Delsarte–Yudin bounds for 64 axes on ℝP² with the double-Gaussian potential exp(−6r²) − 0.5 exp(−18r²)

N = 64 undirected axes in ℝ³ act as classical particles. Two at an angle θ have the distance r = sin θ. The energy E sums exp(−6r²) − 0.5 exp(−18r²) over all 2016 pairs, and E₀ is its minimum. Particles may coincide.

Bounds are rounded outwards (lower ones down, upper ones up). Gaps and the slack on the trial come from the printed bounds.

Write exp(−6r²) − 0.5 exp(−18r²) as f(t), with t = cos²θ. The zonal polynomials of ℝP² are P₁ = (3t − 1)/2, P₂ = (35t² − 30t + 3)/8, P₃ = (231t³ − 315t² + 105t − 5)/16, P₄ = (6435t⁴ − 12012t³ + 6930t² − 1260t + 35)/128, P₅ = (46189t⁵ − 109395t⁴ + 90090t³ − 30030t² + 3465t − 63)/256, … By the addition theorem, each structure factor S_k = 1 + (1/32) Σ_pairs P_k(t) is a sum of squares. For h = Σ c_k P_k,
E = 2048 c₀ − 32 h(1) + Σ_pairs (f − h) + 32 Σ_(k≥1) c_k S_k,
so E₀ ≥ 2048 c₀ − 32 h(1) if h ≤ f and c₁, c₂, … ≥ 0. Numerically f = 0.0792 + 0.267 P₁ + 0.208 P₂ + 0.0704 P₃ − 0.0151 P₄ − 0.0387 P₅ − 0.0325 P₆ + … The negative P₄ term rules out h = f.

Linear programs find h, and interval arithmetic proves h ≤ f. The dual optimum (uncertified) gives a particle w partners at each contact point t, and its first negative S_k shows the least degree worth trying next.
degree | t (w) with w ≥ 0.01 | f(t) | lower bound | next S_k ≤ −0.002 (k ≤ 30) | seconds
1 | 0.323 (63) | 0.017 | 34.6 | S₂ = −23 | 0.03
2 | 0 (28), 0.58 (35) | 0.002, 0.08 | 92.3 | S₃ = −19 | 0.02
3 | 0.072 (33.9), 0.558 (25.4), 1 (3.7) | 0.004, 0.07, 0.5 | 120.80 | S₆ = −5.8 | 0.04
6 | 0 (6.8), 0.101 (28.1), 0.568 (24.4), 1 (3.6) | 0.002, 0.005, 0.075, 0.5 | 121.20 | S₇ = −2.8 | 0.03
8 | 0.04 (20.9), 0.153 (14.6), 0.571 (23.9), 1 (3.7) | 0.003, 0.006, 0.076, 0.5 | 121.39 | S₁₅ = −2.8 | 0.03
15 | 0.033 (15), 0.078 (9.2), 0.164 (11.4), 0.571 (23.8), 1 (3.6) | 0.003, 0.004, 0.007, 0.076, 0.5 | 121.40 | – | 0.04

The best of 300 descents puts the particles on 16 sites, to within r = 0.02: 1 site holding 5, 14 sites holding 4 and 1 site holding 3. Between sites t runs from 0.02 to 0.655. Its S_k start 0.0050, 0.0096, 0.030, 0.20, 15, 2.5. Its verified energy gives 121.40 ≤ E₀ ≤ 122.78. Random positions average 159.69, so the correlation energy (the amount that the upper bound saves) is 36.91. Relative to the correlation energy, the gap is 239% at degree 1, 83% at 2, 5.4% at 3, 4.3% at 6, 3.8% at 8 and 3.7% at 15.

A short certificate is exactly
h = 0.06698 + 0.2202 P₁ + 0.161 P₂ + 0.0492 P₃ + 0.0026 P₆,
with h ≤ f proved on 11 subintervals. It has h(1) = 0.49998 against f(1) = 0.5, so E₀ ≥ 121.17. Its slack on the trial is 1.61. From unrounded values, the S_k supply 21.3% of that, including S₁ (2.2%), S₂ (3.1%), S₃ (3.0%) and S₆ (13.0%). The table shares out the rest, assigning the trial's pairs to the nearest local minimum of f − h.
t | P₁, P₂, P₃, P₆ | f | h | pairs | share of slack
0 | −0.5, 0.375, −0.313, 0.226 | 0.00248 | 0.00247 | 471 | 4.5%
0.103 | −0.346, 0.035, 0.17, −0.136 | 0.00460 | 0.00459 | 724 | 12.1%
0.568 | 0.352, −0.344, −0.291, −0.086 | 0.07466 | 0.07464 | 724 | 62.0%
1 | 1, 1, 1, 1 | 0.50000 | 0.49998 | 97 | 0.1%

The same h gives E₀ ≥ 0.03349N² − 0.24999N for every N.
N | lower | trial's sites × occupancy | upper
62 | 113.23 | 5×5 + 7×4 + 3×3 | 114.54
63 | 117.17 | 5×5 + 8×4 + 2×3 | 118.50
64 | 121.17 | 1×5 + 14×4 + 1×3 | 122.78
65 | 125.24 | 6×5 + 8×4 + 1×3 | 126.62
66 | 129.38 | 3×5 + 12×4 + 1×3 | 131.16

Must particles come close? If all pairs have r ≥ r₀, h ≤ f is only needed there, and degree 30 gives E ≥ 121.63 for r₀ = 0.02 and E ≥ 122.91 for r₀ = 0.05. The last exceeds the upper bound, so every ground state has a pair with r < 0.05.